Electron capture from hydrogen (n = 2) into C⁵⁺ (n = 9)

An electron in ℝ³ has H = −½Δ − 6/r_A − 1/r_B in atomic units, with A and B fixed R apart. In ξ = (r_A+r_B)/R and η = (r_B−r_A)/R, the level 9lπ of CH⁶⁺ has axial angular momentum m = 1, no node in ξ and 7 nodes in η, and 10mπ has one more in η (the names are those of the united atom). How close do their energies E come for 35 ≤ R ≤ 60?

Bounds are rounded outwards (lower ones down, upper ones up). Percentages and the tables' bounds on the gap come from the printed numbers.

A's n = 9 parabolic state with n₁ = 0, n₂ = 7 has E ≈ −2/9 − 1/R − 63/(4R²) − 963/(4R³), and B's n = 2 state with n₂ = 0 has E ≈ −1/8 − 6/R + 36/R³. To order 1/R these uncertified curves meet at 5/(7/72) = 51.4, and with all their terms at 46.6. Their combinations have 7 + 0 = 7 or 8 nodes in η.

With E = −2p²/R², 2r_Ar_B(H−E) is the sum of X = −∂(ξ²−1)∂ + 1/(ξ²−1) + p²(ξ²−1) − 7Rξ on ξ > 1 and Y = −∂(1−η²)∂ + 1/(1−η²) + p²(1−η²) − 5Rη on |η| < 1. Both levels use X's lowest eigenvalue α, with Y's eighth or ninth β. Those never coincide, so 9lπ and 10mπ can't cross. As α + β grows with p and vanishes at a level, the level is above a trial energy exactly when α + β > 0 there. On Laguerre and Legendre series, X and Y are diagonal plus a sum of squares. Dropping the squares beyond a cut gives exact floors under α and β, and zeroing the coefficients beyond it gives ceilings.
At R = 46.22 and p = 16.507, 9lπ has α ≤ −277.74 and β ≤ 277.70, so α + β ≤ −0.04, and 10mπ has α ≥ −277.75 and β ≥ 277.79, so α + β ≥ 0.04. In Y, 272.5(1−η²) − 231.1η crests at η = −0.42 with the value 321.5, 43.8 above 9lπ's β ≈ 277.7, so the electron has to tunnel from B to A.

At 46.22, cuts at N Laguerre and L Legendre terms give:
N | L | 9lπ | 10mπ | apart by at least | time
2 | 18 | [−0.535, −0.254] | [−0.392, −0.231] | overlap | 20 ms
2 | 20 | [−0.325, −0.254] | [−0.293, −0.243] | overlap | 20 ms
3 | 23 | [−0.2612, −0.2550] | [−0.2553, −0.2536] | overlap | 20 ms
3 | 26 | [−0.25540, −0.25515] | [−0.25523, −0.25498] | overlap | 20 ms
4 | 29 | [−0.255180, −0.255177] | [−0.255013, −0.255010] | 0.000164 | 20 ms
5 | 32 | [−0.255178, −0.255177] | [−0.255011, −0.255010] | 0.000166 | 20 ms

From 35 to 60 the two trade places. The last column has each one's probability (uncertified) of being on B's side of the crest in Y's potential.
R | 9lπ | 10mπ | gap ≤ | on B
35 | [−0.298, −0.297] | [−0.276, −0.275] | 0.023 | 0.97, 0.07
46 | [−0.25574, −0.25573] | [−0.25533, −0.25532] | 0.00042 | 0.95, 0.05
46.15 | [−0.25534, −0.25533] | [−0.25513, −0.25512] | 0.00022 | 0.78, 0.22
46.22 | [−0.2551774, −0.2551773] | [−0.2550105, −0.2550104] | 0.000167 | 0.48, 0.52
46.3 | [−0.25505, −0.25504] | [−0.25483, −0.25482] | 0.00023 | 0.17, 0.83
46.4 | [−0.25492, −0.25491] | [−0.25457, −0.25456] | 0.00036 | 0.05, 0.95
60 | [−0.245, −0.244] | [−0.226, −0.225] | 0.020 | <0.01, >0.99

A table says nothing between its rows, but the product RE falls as R grows, by the virial theorem. So on a stretch [x, y] the gap is at least (y × 10mπ's floor at y − x × 9lπ's ceiling at x)/y. For instance,
on [55.6, 60], (55.6×0.247 − 60×0.226)/60 ≥ 0.00288;
on [52.7, 55.6], (52.7×0.249 − 55.6×0.234)/55.6 ≥ 0.00201;
on [50.7, 52.7], (50.7×0.25 − 52.7×0.239)/52.7 ≥ 0.00151;
on [46.229, 46.244], (46.229×0.25516 − 46.244×0.254961)/46.244 ≥ 0.000116;
on [46.215, 46.229], (46.215×0.255187 − 46.229×0.254993)/46.229 ≥ 0.000116;
on [46.2, 46.215], (46.2×0.255218 − 46.215×0.255021)/46.215 ≥ 0.000114;
on [36.4, 39.6], (36.4×0.29 − 39.6×0.265)/39.6 ≥ 0.00156;
on [35, 36.4], (35×0.297 − 36.4×0.272)/36.4 ≥ 0.0135.
38 stretches prove a gap of at least 0.000100, 65 stretches (2.0 s) prove 0.000155, and 110 stretches (3.4 s) prove 0.000164. So the least gap is in [0.000164, 0.000167], which fixes it to 1.8%; its top end is 0.13% of hydrogen's n = 2 binding energy.

The slopes of the two series differ by 5/R² − 31.5/R³ − 830/R⁴ = 0.00184 at R = 46.2. With that, Landau–Zener theory (no bound) gives even odds of capture in one passage at the radial speed π(0.000167)²/(2 ln 2 × 0.00184) = 3.4×10⁻⁵.